The three lowest ³P° levels of C⁴⁺, with the repulsion screened at κ = 0.5

Two electrons move in continuous space around a fixed nucleus of charge 6. In atomic units,
H = p₁²/2 + p₂²/2 − 6/r₁ − 6/r₂ + exp(−0.5r₁₂)/r₁₂.
The ³P° sector has L = 1, odd parity and antisymmetry in the positions of 1 and 2. Its continuum starts at E∞ = −18, the 1s energy of C⁵⁺. Enclose its lowest levels E₁ ≤ E₂ ≤ E₃, relative to the binding energies Bₖ = E∞ − Eₖ, taking the bound on E₄ from a homotopy.

Bounds and the final ranges are rounded outwards (lower ends down, upper ends up), but Ritz values along the path to the nearest. Gaps, shortfalls and margins come from the printed numbers, unless stated otherwise.

The start. Dropping exp(−0.5r₁₂)/r₁₂ leaves the hydrogenic H(0), whose lowest ³P° levels are at least −22.500 (1s2p), −20.000 (1s3p), −19.125 (1s4p), −18.720 (1s5p), −18.500 (1s6p), −18.368 (1s7p), −18.282 (1s8p), −18.223 (1s9p) and −18.180 (1s10p).

The homotopy. H(t) = H(0) + t × exp(−0.5r₁₂)/r₁₂ increases with t, so a lower bound on a level holds for all later t. Each step picks a t at which level j is still under the known bound ρ on level j + 1, and bounds level j by Temple's inequality, Eⱼ ≥ ⟨H⟩ − σ²/(ρ − ⟨H⟩), for a function of 161 terms with variance σ². It starts from H(0)'s level 5 less a small allowance, and rounds each bound down:
t | known | ⟨H(t)⟩ | σ² | new
1 | E₅ ≥ −18.501 | −18.6634 | 1.44e-5 | E₄ ≥ −18.664
So the index falls from 5 to 4, and that level's Ritz value at t = 1 is −18.663.

The lowest Ritz values along the path, in the homotopy's space of 161 terms:
t | E₁ | E₂ | E₃ | E₄
0 | −22.500 | −20.000 | −19.125 | −18.720
0.25 | −22.267 | −19.924 | −19.095 | −18.705
0.5 | −22.042 | −19.851 | −19.065 | −18.691
0.75 | −21.825 | −19.781 | −19.037 | −18.677
1 | −21.617 | −19.715 | −19.009 | −18.663

Temple and Lehmann. Take the bound on E₄ as ρ = −18.664. No level lies between E₃ and ρ, so (H − E₃)(H + 18.664) ≥ 0. Any ψ with ⟨H⟩ < −18.664 and variance σ² then gives E₃ ≥ ⟨H⟩ − σ²/(−18.664 − ⟨H⟩). Temple's bound uses the third Rayleigh–Ritz function, and Lehmann's the function that maximizes the right-hand side, among
ψ = [w₂P(Ω) + w₁P(Ω − 2)] exp(−6r₁ − 1.2r₂) + w₂P(Ω − 2) exp(−9r₁ − 9r₂) − (1 ↔ 2),
where wⱼ = xⱼ + iyⱼ, and each P(n) is any polynomial of degree n in r₁, r₂, r₁₂ (absent for n < 0). The table gives the Ritz upper bound, that function's variance, the two lower bounds, and the gap from Lehmann to Ritz.
Ω | terms | Ritz | σ² | Temple | Lehmann | gap/B₃ | seconds
1 | 4 | −2.1 | 123 | – | – | – | 0.04
2 | 12 | −18.986 | 0.0544 | −19.16 | −19.050 | 0.063 | 0.1
3 | 28 | −19.008 | 0.0148 | −19.052 | −19.032 | 0.024 | 0.2
4 | 55 | −19.0089 | 0.00615 | −19.027 | −19.0101 | 0.0012 | 0.5
5 | 96 | −19.00900 | 0.00152 | −19.0135 | −19.00964 | 6.3e-4 | 1
6 | 154 | −19.0090199 | 2.52e-4 | −19.00976 | −19.00923 | 2.1e-4 | 3
Up to Ω = 1 the Ritz value exceeds −18.664, so no lower bound is given. Interval arithmetic certifies −19.00923 ≤ E₃ ≤ −19.0090199, and the upper bound gives the scale B₃ ≈ 1.009.

A certificate of 10 terms:
ψ = (1 − 1.31r₂ + 0.0157r₁₂ + 0.336r₂² − 0.00689r₁₂² + 0.00135r₂r₁₂²) w₂ exp(−6r₁ − 1.2r₂) + (−0.0145 + 0.00747r₂) w₁ exp(−6r₁ − 1.2r₂) + (0.409r₁ + 0.644r₁₂) w₂ exp(−9r₁ − 9r₂) − (1 ↔ 2)
has ⟨H⟩ ≈ −18.9876 and σ² ≈ 0.0155. Subtracting 0.0155/0.3236 gives E₃ ≥ −19.036, which is 0.027 B₃ short of the upper bound. Refitting without each term in turn, with unrounded coefficients, multiplies the shortfall by 18, 21, 1.1, 26, 1.1, 1.1, 1.1, 1.1, 1.1, 1.3.

Where the slack in E₃ is. By quadrature, each range of the larger distance holds these shares of the Ritz function's probability and variance:
max(r₁, r₂) | probability at Ω = 5 | σ² at Ω = 2 | σ² at Ω = 5
below 0.08 | < 0.1% | 4.1% | 5.8%
0.08 to 0.6 | 2.6% | 70.6% | 66.5%
0.6 to 4 | 33.4% | 20.3% | 22.9%
4 to 10 | 64.0% | 5.0% | 4.4%
above 10 | < 0.1% | < 0.1% | 0.4%

Level 2. The lower bound on E₃, rounded down, now serves as ρ = −19.01, with
ψ = [w₂P(Ω) + w₁P(Ω − 2)] exp(−6r₁ − 2.2r₂) + w₂P(Ω − 2) exp(−9r₁ − 9r₂) − (1 ↔ 2).
Ω | terms | Ritz | σ² | Temple | Lehmann | gap/B₂ | seconds
1 | 4 | −19.5 | 0.668 | −20.9 | −20.8 | 0.76 | 0.04
2 | 12 | −19.704 | 0.150 | −19.93 | −19.757 | 0.031 | 0.1
3 | 28 | −19.7143 | 0.00816 | −19.726 | −19.7184 | 0.0024 | 0.2
4 | 55 | −19.71461 | 9.01e-4 | −19.7159 | −19.71532 | 4.1e-4 | 0.5
5 | 96 | −19.714622 | 1.01e-4 | −19.71477 | −19.714708 | 5.0e-5 | 1
6 | 154 | −19.7146226 | 1.13e-5 | −19.714639 | −19.7146323 | 5.7e-6 | 3
At Ω = 2, by the unrounded values, Lehmann gives up about 0.0082 in ⟨H⟩ to cut σ² from 0.150 to 0.0413. So −19.7146323 ≤ E₂ ≤ −19.7146226, and the upper bound gives the scale B₂ ≈ 1.715.

A certificate of 9 terms:
ψ = (1 − 0.71r₂ + 0.15r₁₂ − 0.029r₁r₂ + 0.028r₁r₁₂ − 0.085r₁₂² − 0.14r₂³ − 0.088r₂²r₁₂ + 0.065r₂r₁₂²) w₂ exp(−6r₁ − 2.2r₂) − (1 ↔ 2)
has ⟨H⟩ ≈ −19.7142 and σ² ≈ 0.00844. Subtracting 0.00844/0.7042 gives E₂ ≥ −19.727, which is 0.0072 B₂ short of the upper bound. Refitted without each term in turn, the shortfall grows by factors of 47, 17, 4.3, 1.1, 1.1, 2.7, 5.0, 1.4, 1.7.

What mattered for E₂. With the space at Ω = 5 restricted in one way at a time, the unrounded bounds lie this far from the unrounded Ritz value at Ω = 6, in units of B₂:
restriction | terms | Ritz above | Lehmann below
full space | 96 | 3.4e-7 | 4.9e-5
without exp(−9r₁ − 9r₂) | 76 | 2.2e-6 | 2.9e-4
no r₁₂ in P | 41 | 2.5e-4 | 0.010
even powers of r₁₂ in P | 60 | 4.4e-5 | 0.0058
P linear in r₁₂ | 68 | 4.1e-6 | 6.5e-4
P quadratic in r₁₂ | 84 | 4.5e-7 | 7.9e-5
only the factor w₂ | 76 | 4.6e-7 | 6.1e-5

Level 1. The lower bound on E₂, rounded down, now serves as ρ = −19.72, with
ψ = [w₂P(Ω) + w₁P(Ω − 2)] exp(−6r₁ − 4.2r₂) + w₂P(Ω − 2) exp(−9r₁ − 9r₂) − (1 ↔ 2).
Ω | terms | Ritz | σ² | Temple | Lehmann | gap/B₁ | seconds
0 | 1 | −20.46 | 12.1 | −37 | −37 | 4.6 | 0.02
1 | 4 | −21.45 | 2.30 | −22.8 | −21.97 | 0.14 | 0.04
2 | 12 | −21.600 | 0.642 | −21.95 | −21.635 | 0.0097 | 0.1
3 | 28 | −21.6154 | 0.0710 | −21.653 | −21.6177 | 6.4e-4 | 0.2
4 | 55 | −21.61649 | 0.00466 | −21.6190 | −21.61662 | 3.6e-5 | 0.5
5 | 96 | −21.616538 | 2.75e-4 | −21.61669 | −21.616551 | 3.6e-6 | 1
6 | 154 | −21.6165402 | 1.273e-5 | −21.6165470 | −21.6165416 | 3.9e-7 | 3
At Ω = 2, by the unrounded values, Lehmann gives up about 0.026 in ⟨H⟩ to cut σ² from 0.642 to 0.111. So −21.6165416 ≤ E₁ ≤ −21.6165402, and the upper bound gives the scale B₁ ≈ 3.617.

A certificate of 8 terms:
ψ = (1 + 1.7r₂ + 0.3r₁₂ − 0.34r₁r₂ + 0.38r₁r₁₂ − 0.084r₁₂² + 1.9r₂³) w₂ exp(−6r₁ − 4.2r₂) + (0.077r₁₂) w₁ exp(−6r₁ − 4.2r₂) − (1 ↔ 2)
has ⟨H⟩ ≈ −21.61214 and σ² ≈ 0.0262. Subtracting 0.0262/1.89214 gives E₁ ≥ −21.6260, which is 0.0026 B₁ short of the upper bound. Refitted without each term in turn, the shortfall grows by factors of 100, 51, 3.4, 1.5, 1.6, 1.3, 36, 1.2.

Uncertified moments of three trial functions for E₁, where a cusp is the mean logarithmic slope of ψ at contact:
function | Ritz, Ω = 2 | Lehmann, Ω = 2 | Ritz, Ω = 6
⟨r₁⟩ = ⟨r₂⟩ | 0.5822 | 0.5515 | 0.6007
⟨r₁₂⟩ | 0.9720 | 0.9157 | 1.008
⟨1/r₁₂⟩ | 1.237 | 1.306 | 1.211
cusp in r₁ (Kato's value: −6) | −6.031 | −6.002 | −6.000

What the starting level buys:
start at t = 0 | steps in t | E₄ ≥ | margin over E₃'s upper bound, in B₃
E₄ ≥ −18.72 | none | −18.72 | 0.29
E₅ ≥ −18.501 | 1 | −18.664 | 0.34
E₆ ≥ −18.368 | 1, 1 | −18.664 | 0.34
E₇ ≥ −18.282 | 1, 1, 1 | −18.664 | 0.34
E₈ ≥ −18.223 | 1, 1, 1, 1 | −18.664 | 0.34
E₉ ≥ −18.18 | 1, 1, 1, 1, 1 | −18.664 | 0.34

What follows. One unit of energy is about 27.211 eV, and the approximate values come from the lower ends. The last 2 columns show how far each lower bound falls short of the best upper one, divided by that level's scale.
k | Bₖ | ≈ Bₖ in eV | H(0) | Lehmann
1 | 3.6165402 to 3.6165416 | 98.4 | 0.24 | 3.9e-7
2 | 1.7146226 to 1.7146323 | 46.7 | 0.17 | 5.7e-6
3 | 1.0090199 to 1.0092300 | 27.5 | 0.11 | 2.1e-4
The fourth ³P° level is bound by at most 0.67.